A Delsarte–Yudin test of an eigenspace embedding of the Higman–Sims graph as a ground state of 1/r² on S²¹

N = 100 classical particles lie on the unit sphere in ℝ²², and r is the chord between two. The energy E sums 1/r² over all 4950 pairs, and E₀ is its minimum. The candidate is the vertices of the Higman–Sims graph, which is distance-regular with intersection array {22, 21; 1, 6}, projected on the eigenspace −8 of its adjacency matrix and normalized.

Bounds are rounded outwards (lower ones down, upper ones up).

A vertex has 22, 77 others at graph distances 1, 2. The eigenvalue equation for the inner products t_i at distance i reads 22t₁ = −8, 1 + 21t₂ = −8t₁, so they are −4/11, 1/11. Their squares sum to 50/11 over all vertices, which confirms the dimension 100/(50/11) = 22.

With t = x·y = 1 − r²/2, a pair has f(t) = 1/(2 − 2t). The zonal polynomials of S²¹ are P₁ = t, P₂ = (22t² − 1)/21, P₃ = (8t³ − t)/7, P₄ = (208t⁴ − 48t² + 1)/161, … Decimals are calculated from unrounded values, and then rounded.
t | partners n | f | P₂ | P₃ | P₄
−4/11 | 22 | 11/30 | 1/11 | −4/1331 | −3577/336743
1/11 | 77 | 11/20 | −3/77 | −113/9317 | 9041/2357201
So E/N = ½ Σ n f = 605/24. The candidate's structure factors S_k = 1 + Σ n P_k are S₁ = 0, S₂ = 0, S₃ = 0, S₄ = 32500/30613, so it's a 3-design. Any configuration's S_k are sums of squares, and for h = Σ c_k P_k,
2E/N = 100c₀ − h(1) + Σ n (f − h) + Σ_(k≥1) c_k S_k.
A bound needs h ≤ f and c₁, c₂, … ≥ 0.

Equality needs h to touch f at each of the candidate's values of t, tangentially. That takes degree 3, which the design's strength covers. The divided differences of f at −4/11, −4/11, 1/11, 1/11 are
order 0: 11/30, 11/30, 11/20, 11/20
order 1: 121/450, 121/300, 121/200
order 2: 1331/4500, 1331/3000
order 3: 14641/45000
Newton's products expand as
t + 4/11 = 4/11 + P₁
(t + 4/11)² = 43/242 + (8/11) P₁ + (21/22) P₂
(t + 4/11)²(t − 1/11) = 45/2662 + (185/968) P₁ + (147/242) P₂ + (7/8) P₃
So h = 209/400 + (1573/2880) P₁ + (14399/30000) P₂ + (102487/360000) P₃. The slack f − h = (14641/45000)(t + 4/11)²(t − 1/11)²/(1 − t) is nonnegative on [−1, 1).

Hence E₀/N ≥ (100c₀ − h(1))/2 = (100 × 209/400 − 11/6)/2. Both slack sums vanish exactly on the candidate, so it is a ground state, and 25.208333 ≤ E₀/N ≤ 25.208334. Newton's products have no negative coefficient on P₁, P₂, …, so the proof works for every f with nonnegative derivatives: the candidate is universally optimal in Cohn and Kumar's sense.

Lower degrees give 24.50 (degree 1, contacts at −0.01) and 24.95 (degree 2, contacts at −1, 0.026).